A dodecomino in the magnetic field B = 1.5

■ · · ·
■ ■ ■ ■
■ ■ ■ ■
■ ■ ■ ·

These unit squares have the origin at the picture's lower left corner. Bound the lowest eigenvalue λ₁ of the continuum (−i∇ − A)², with curl A = B and hard walls.

Bounds, including that on |A|, are rounded outwards (lower ones down, upper ones up). Percentages come from the printed bounds.

The flux is 1.5×12/2π = 2.86 quanta. Take A = B(−0.5y + 1, 0.5x − 0.8).

hull corner | A/B | squared
(0, 4) | (−1, −0.8) | 1.64
(0, 0) | (1, −0.8) | 1.64
(3, 0) | (1, 0.7) | 1.49
(4, 1) | (0.5, 1.2) | 1.69
(4, 3) | (−0.5, 1.2) | 1.69
(1, 4) | (−1, −0.3) | 1.09

So |A| ≤ 1.3B, and by the triangle inequality no √λₙ moves faster than 1.3 per unit of B. If the bound so carried for level n exceeds Ritz value n − 1, Lehmann–Goerisch restores tight lower bounds below n. Each step thus spends at least one level. At B = 0, where Lehmann–Goerisch starts the chain from Liu's bound on a higher level, 1.9328 ≤ λ₁ ≤ 1.9330. Each row carries one bound to the next field, checks it against the Ritz value below it, and encloses λ₁ there.

at the old B | new B | carried bound | Ritz | λ₁
λ₁₉ ≥ 25.67 | 0.06 | (√25.67 − 0.078)² ≥ 24.88 | λ₁₈ ≤ 24.74 | 1.933 to 1.934
λ₁₈ ≥ 24.50 | 0.07 | (√24.50 − 0.013)² ≥ 24.37 | λ₁₇ ≤ 24.10 | 1.933 to 1.934
λ₁₇ ≥ 23.92 | 0.28 | (√23.92 − 0.273)² ≥ 21.32 | λ₁₆ ≤ 21.24 | 1.945 to 1.946
λ₁₅ ≥ 20.85 | 0.41 | (√20.85 − 0.169)² ≥ 19.33 | λ₁₄ ≤ 19.20 | 1.960 to 1.961
λ₁₄ ≥ 19.15 | 0.44 | (√19.15 − 0.039)² ≥ 18.81 | λ₁₃ ≤ 18.68 | 1.964 to 1.965
λ₁₃ ≥ 18.59 | 0.53 | (√18.59 − 0.117)² ≥ 17.59 | λ₁₂ ≤ 17.46 | 1.978 to 1.979
λ₁₂ ≥ 17.41 | 0.64 | (√17.41 − 0.143)² ≥ 16.23 | λ₁₁ ≤ 16.11 | 1.999 to 2.000
λ₁₁ ≥ 16.07 | 0.8 | (√16.07 − 0.208)² ≥ 14.44 | λ₁₀ ≤ 14.30 | 2.036 to 2.037
λ₁₀ ≥ 14.27 | 0.9 | (√14.27 − 0.13)² ≥ 13.30 | λ₉ ≤ 13.24 | 2.063 to 2.064
λ₉ ≥ 13.17 | 1 | (√13.17 − 0.13)² ≥ 12.24 | λ₈ ≤ 12.16 | 2.093 to 2.094
λ₈ ≥ 12.13 | 1.12 | (√12.13 − 0.156)² ≥ 11.06 | λ₇ ≤ 10.94 | 2.133 to 2.135
λ₇ ≥ 10.88 | 1.17 | (√10.88 − 0.065)² ≥ 10.45 | λ₆ ≤ 10.35 | 2.151 to 2.153
λ₆ ≥ 10.28 | 1.46 | (√10.28 − 0.377)² ≥ 8.004 | λ₅ ≤ 7.938 | 2.270 to 2.271
λ₅ ≥ 7.915 | 1.5 | (√7.915 − 0.052)² ≥ 7.625 | λ₄ ≤ 7.083 | 2.28908 to 2.28919

After 14 steps with 1141 quintic functions (2.2 s), 2.28908 ≤ λ₁ ≤ 2.28919, a width of 0.031% of the magnetic shift, which is about 2.28919 − 1.9328 = 0.35639. Also 3.743 ≤ λ₂ ≤ 3.745 and 5.527 ≤ λ₃ ≤ 5.528. The Landau bound λ₁ ≥ B reaches 66% of λ₁, and the diamagnetic bound, which is the field-free 1.9328, reaches 84%. Uncertified, the field-free state has the position covariance C ≈ [0.434, 0.040; 0.040, 0.293], so its shift B² det C/tr C ≈ 0.389 in the best linear gauge is 1.09 times the true one.